Rydberg blockade on a 7-site fragment of the face-centred cubic lattice, at detuning Δ = 6

Among 7 atoms, the blockaded pairs are 1–3, 1–5, 2–4, 2–5, 2–6, 3–5, 4–5, 4–7, 5–6, 5–7, 6–7. No such pair may be doubly excited. In units of half the Rabi frequency, H = −Σ σˣᵢ − Δk on the allowed configurations, where k counts excited atoms and Δ = 6. Bound the lowest energy E₀.

Bounds, including those on Hψ/ψ, ⟨k⟩ and the cliques' levels, are rounded outwards (lower ones down, upper ones up). Widths come from the printed bounds.

Keeping the blockade only inside the cliques {1,3,5}, {2,4}, {6,7} enlarges the space, which can only lower the energy. Each clique is then a superatom whose drive grows as √size, with lowest level −(6 + √(36 + 4×3))/2 > −6.465 and −(6 + √(36 + 4×2))/2 > −6.317, so E₀ ≥ −6.465 − 2×6.317 = −19.099.

Off-diagonal elements are ≤ 0, so E₀ ≥ min Hψ/ψ for any ψ > 0 (Barta). The N(k) configurations with k excitations leave at most F(k) atoms free to be excited. Take ψ = 2.7ᵏ. Then Hψ/ψ (last column) is lowest for an excited set that leaves the most free:
k | N | such a set | its free atoms | F | −k/2.7 − 6k − 2.7F ≥
0 | 1 | {} | {1…7} | 7 | −18.9
1 | 7 | {1} | {2,4,6,7} | 4 | −17.18
2 | 10 | {2,7} | {1,3} | 2 | −18.15
3 | 4 | {1,2,7} | {} | 0 | −19.12
So this ψ gives E₀ ≥ −19.12. From above, ψ = 5.1ᵏ weights the rows by N×26.01ᵏ ≈ 1, 182, 6765, 70,385. The unrounded weights give ⟨k⟩ ≥ 2.907, so E₀ ≤ −(6 + 2/5.1)⟨k⟩ ≤ −18.58.

Now let ψ be any function of k. Barta gives E₀ ≥ −18.96 if every ratio r(k) = ψ(k+1)/ψ(k) has F(k)r(k) ≤ 18.96 − 6k − k/r(k−1). Rounding each down:
  r(0) = 18.96/7 → 2.708
  r(1) = (18.96 − 6 − 1/2.708)/4 → 3.147
  r(2) = (18.96 − 12 − 2/3.147)/2 → 3.162
and finally 18.96 − 18 − 3/3.162 ≈ 0.011 ≥ 0. This is a tridiagonal eigenproblem with squared off-diagonals (k+1)F(k) = 7, 8, 6. Rayleigh's upper bound replaces F(k) by its mean (k+1)N(k+1)/N(k), giving 7, 2²×10/7 ≈ 5.71, 3²×4/10 ≈ 3.60.

Or each excited atom brings its own factor:
atoms | neighbours | factor | true occupation ≈
1, 3 | 1: {3,5} | 3.15 | 0.48
2, 4, 6, 7 | 2: {4,5,6} | 3.15 | 0.49
5 | 5: {1,2,3,4,6,7} | 0.077 | <0.0001
Of the 22 configurations, none is worse than the first of these three:
  {5} excited, none free: −6 − 1/0.077 ≥ −18.988
  none excited, all free: −6×3.15 − 0.077 ≥ −18.977
  {1,4,6} excited, none free: −18 − 3/3.15 ≥ −18.953
So E₀ ≥ −18.988, against −19.12 with one factor.

Barta's and Rayleigh's bounds, each optimized separately, with parameters counted after symmetry and widths relative to the 0.64949 that driving provably gains below −18:
  ψ(k), from the two tridiagonal eigenvalues (3 parameters): [−18.9503, −18.5882], 56%
  a factor per excited atom (3 parameters): [−18.9536, −18.6454], 47%
  × a function of k (5 parameters): [−18.6813, −18.6460], 5.4%
  × a factor per free atom (6 parameters): [−18.649492, −18.649490], <0.001%
  eigenvector (all 22 configurations): [−18.649491, −18.649490]

Eigenvectors also give E₀ ≥ −17.9263 at Δ = 5.75 and −19.3748 at 6.25. By concavity in Δ, the ground state's ⟨k⟩ lies between 4(18.64949 − 17.9263) = 2.89276 and 4(19.3748 − 18.64949) = 2.90124. So a measurement finds one of the 4 maximum independent sets with probability ≥ ⟨k⟩ − 2 ≥ 0.89276 (numerically 0.90).